Ising model on the triangular lattice, with J₁, J₂ and J₃

The infinite triangular lattice consists of the integer points (x, y), with metric R² = x² + xy + y². Each site has a spin σ = ±1, and H = Σ J σᵢσⱼ, counting each pair once, with couplings labelled by symmetry class.

class | R² | example | pairs per site
1 | 1 | (0,0) to (1,0) | 3
2 | 3 | (0,0) to (1,1) | 3
3 | 4 | (0,0) to (2,0) | 3

Bound the ground-state energy per site, E₀, for (J₁, J₂, J₃) = (−10, −2, 11), (4, 1, 2), (3, 2, 1), (1, 1, −1), (2, −1, 1) and (−2, 2, 1).

With spatial averages C = ⟨σᵢσⱼ⟩, the energy per site is E = 3J₁C₁ + 3J₂C₂ + 3J₃C₃. An inequality that holds in every state of a small cluster can be averaged over all the cluster's symmetry images. That makes it a linear constraint on these moments in any configuration, periodic or not. Below, a, b, c, … are the values on a cluster's sites, in order, and brackets give the classes of their pairs. Each step adds a constraint that the last optimum violates, and minimizes E again. The steps were picked from a wider search, with the final certificate known.

For (−10, −2, 11), E = −30C₁ − 6C₂ + 33C₃. Term by term, E ≥ −69 at the moments (C₁, C₂, C₃) = (1, 1, −1).
On the straight row a (0,0), b (1,0), c (2,0) [ab, bc in class 1; ac in 3], ⟨(a−b+c)²⟩ = 3 − 4C₁ + 2C₃ ≥ 1, as the sum is odd, so L₁ = 1 − 2C₁ + C₃ ≥ 0. It was −2 at the last optimum; now linear programming gives E ≥ −39 at (0, 1, −1).
On the equilateral triangle a (0,0), b (2,0), c (0,2) [all pairs in class 3], (a+b+c)² ≥ 1 gives L₂ = 1 + 3C₃ ≥ 0. It was −2; now E ≥ −27 at (1/3, 1, −1/3).
On (0,0), (2,0), (0,1) [ac in 1; bc in 2; ab in 3], (a+b−c)² ≥ 1 gives L₃ = 1 − C₁ − C₂ + C₃ ≥ 0. It was −2/3; now E ≥ −23 at (1/3, 1/3, −1/3).
On a (0,0), b (1,0), c (2,0), d (0,1), e (0,2) [ab, ad, bc, bd, de in 1; be, cd in 2; ac, ae, ce in 3], ⟨(a−b+c−d+e)²⟩ = 5 − 6C₁ − 4C₂ + 6C₃ ≥ 1, so L₄ = 2 − 3C₁ − 2C₂ + 3C₃ ≥ 0. It was −2/3; now E ≥ −21 at (1/3, 0, −1/3).
The certificate is E + 21 = (21/2)L₁ + (9/2)L₂ + 3L₄, in which no term is negative. From above, a search of periodic cells suggests σ = −1 only where x − y ≡ 0, 1, 2, 3 mod 8 (8-site cell). Per cell 8 of 24, 12 of 24 and 16 of 24 pairs are antiparallel, which matches the optimum, so E₀ = −21.
Relative to the ordering energy (a uniformly random configuration’s energy minus this one’s), 21, the gap went 229%, 86%, 29%, 9.5%, 0, and dropping one constraint reopens it to 67% (L₁), 43% (L₂) or 9.5% (L₄). As C₂ = (3/4)L₁ + (1/4)L₂ − (1/2)L₄, any configuration within ε of E₀ has −(1/6)ε ≤ C₂ ≤ (1/14)ε.

For (4, 1, 2), E = 12C₁ + 3C₂ + 6C₃. With L₁ to L₄, E ≥ −17 at (−1, −1, −1/3).
On (0,0), (1,0), (0,1) [all pairs in class 1], (a+b+c)² ≥ 1 gives L₅ = 1 + 3C₁ ≥ 0. It was −2; now E ≥ −9 at (−1/3, −1, −1/3).
On (2,0), (0,1), (1,2) [all pairs in class 2], (a+b+c)² ≥ 1 gives L₆ = 1 + 3C₂ ≥ 0. It was −2; now E ≥ −7 at (−1/3, −1/3, −1/3).
On the sites of L₄, ⟨(a+b+c+d+e)²⟩ = 5 + 10C₁ + 4C₂ + 6C₃ ≥ 1, so L₇ = 2 + 5C₁ + 2C₂ + 3C₃ ≥ 0. It was −4/3; now E ≥ −5 at (−1/3, 1/3, −1/3).
The certificate is E + 5 = (1/2)L₂ + (3/2)L₅ + (3/2)L₇. Take σ = −1 only where x − y ≡ 0, 1 mod 4 (4-site cell). Per cell 8 of 12, 4 of 12 and 8 of 12 pairs are antiparallel, which matches the optimum, so E₀ = −5.
Relative to the ordering energy, 5, the gap went 240%, 80%, 40%, 0, and dropping one constraint reopens it to 6.7% (L₂), 40% (L₅) or 40% (L₇). For general couplings the multipliers are (2J₃ − 3J₂)/2 on L₂, (2J₁ − 5J₂)/2 on L₅ and 3J₂/2 on L₇. Varying J₂ alone, the proof holds for 0 ≤ J₂ ≤ 4/3. Below 0 the structure is beaten by σ = −1 only where x − y ≡ 0 mod 3 (3-site √3×√3 cell), with moments (−1/3, 1, −1/3).

For (3, 2, 1), E = 9C₁ + 6C₂ + 3C₃. With L₁ to L₇, E ≥ −14/3 at (−1/3, −1/3, 1/9).
On a (1,−1), b (0,0), c (2,0), d (0,1), e (1,1) [ab, bd, ce, de in 1; ac, ad, be, cd in 2; ae, bc in 3], ⟨(a+b+c+d+e)²⟩ = 5 + 8C₁ + 8C₂ + 4C₃ ≥ 1, so L₈ = 1 + 2C₁ + 2C₂ + C₃ ≥ 0. It was −2/9; now E ≥ −4 at (−1/3, −1/3, 1/3).
On a (0,0), b (1,0), c (2,0), d (0,1), e (1,1) [ab, ad, bc, bd, be, ce, de in 1; ae, cd in 2; ac in 3], ⟨(a+b+c+d+e)²⟩ = 5 + 14C₁ + 4C₂ + 2C₃ ≥ 1, so L₉ = 2 + 7C₁ + 2C₂ + C₃ ≥ 0. It was −2/3; now E ≥ −18/5 at (−1/5, −1/3, 1/15).
On the centred hexagon a (1,0), b (2,0), c (0,1), d (1,1), e (2,1), f (0,2), g (1,2) [ab, ac, ad, bd, be, cd, cf, de, df, dg, eg, fg in 1; ae, af, bc, bg, cg, ef in 2; ag, bf, ce in 3], ⟨(a+b+c+d+e+f+g)²⟩ = 7 + 24C₁ + 12C₂ + 6C₃ ≥ 1, so L₁₀ = 1 + 4C₁ + 2C₂ + C₃ ≥ 0. It was −2/5; now E ≥ −3 at (0, −1/3, −1/3).
The certificate is E + 3 = (1/4)L₂ + (1/2)L₆ + (9/4)L₁₀. Take σ = −1 only where 2x − y ≡ 0, 1, 3, 6 mod 8 (8-site cell). Per cell 12 of 24, 16 of 24 and 16 of 24 pairs are antiparallel, which matches the optimum, so E₀ = −3.
Relative to the ordering energy, 3, the gap went 56%, 33%, 20%, 0, and dropping one constraint reopens it to 20% (L₁₀). Dropping just L₂ or L₆ costs nothing. The simpler choice of σ = −1 only where x − y ≡ 0, 1 mod 4 (4-site cell) has moments (−1/3, 1/3, −1/3), so the certificate's nonzero term is L₆ = 2, and it lies (1/2)·2 = 1 above the lower bound.

For (1, 1, −1), E = 3C₁ + 3C₂ − 3C₃. With L₁ to L₁₀, E ≥ −5 at (−1/3, −1/3, 1).
The certificate is E + 5 = L₅ + L₆ + 3(1 − C₃). Take σ = −1 only where y ≡ 0 mod 2 (2-site cell). Per cell 4 of 6, 4 of 6 and 0 of 6 pairs are antiparallel, which matches the optimum, so E₀ = −5.
Relative to the ordering energy, 5, dropping one constraint reopens the gap to 20% (L₆). Dropping just L₅ costs nothing. For general couplings the multipliers are J₁ on L₅, J₂ on L₆ and −3J₃ on (1 − C₃). Varying J₃ alone, the proof holds for J₃ ≤ 0.

For (2, −1, 1), E = 6C₁ − 3C₂ + 3C₃. With L₁ to L₁₀, E ≥ −6 at (−1/3, 1, −1/3).
The certificate is E + 6 = L₂ + 2L₅ + 3(1 − C₂). Take σ = −1 only where x − y ≡ 0 mod 3 (3-site √3×√3 cell). Per cell 6 of 9, 0 of 9 and 6 of 9 pairs are antiparallel, which matches the optimum, so E₀ = −6.
Relative to the ordering energy, 6, dropping one constraint reopens the gap to 19% (L₅). Dropping just L₂ costs nothing. The simpler choice of σ = −1 only where y ≡ 0 mod 2 (2-site cell) has moments (−1/3, −1/3, 1), so the certificate's nonzero terms are L₂ = 4 and 1 − C₂ = 4/3, and it lies 4 + 3·(4/3) = 8 above the lower bound.

For (−2, 2, 1), E = −6C₁ + 6C₂ + 3C₃. With L₁ to L₁₀, E ≥ −5 at (1, −1/3, 1).
The certificate is E + 5 = 3L₁ + 2L₆. Take σ = −1 only where y ≡ 0, 1 mod 4 (4-site cell). Per cell 4 of 12, 8 of 12 and 8 of 12 pairs are antiparallel, and the moments are (1/3, −1/3, −1/3), so E₀ = −5.
Relative to the ordering energy, 5, dropping one constraint reopens the gap to 53% (L₁) or 80% (L₆). The simpler choice of σ = −1 only where y ≡ 0 mod 2 (2-site cell) has moments (−1/3, −1/3, 1), so the certificate's nonzero term is L₁ = 8/3, and it lies 3·(8/3) = 8 above the lower bound.

The searches whose results were kept took 0.5 s.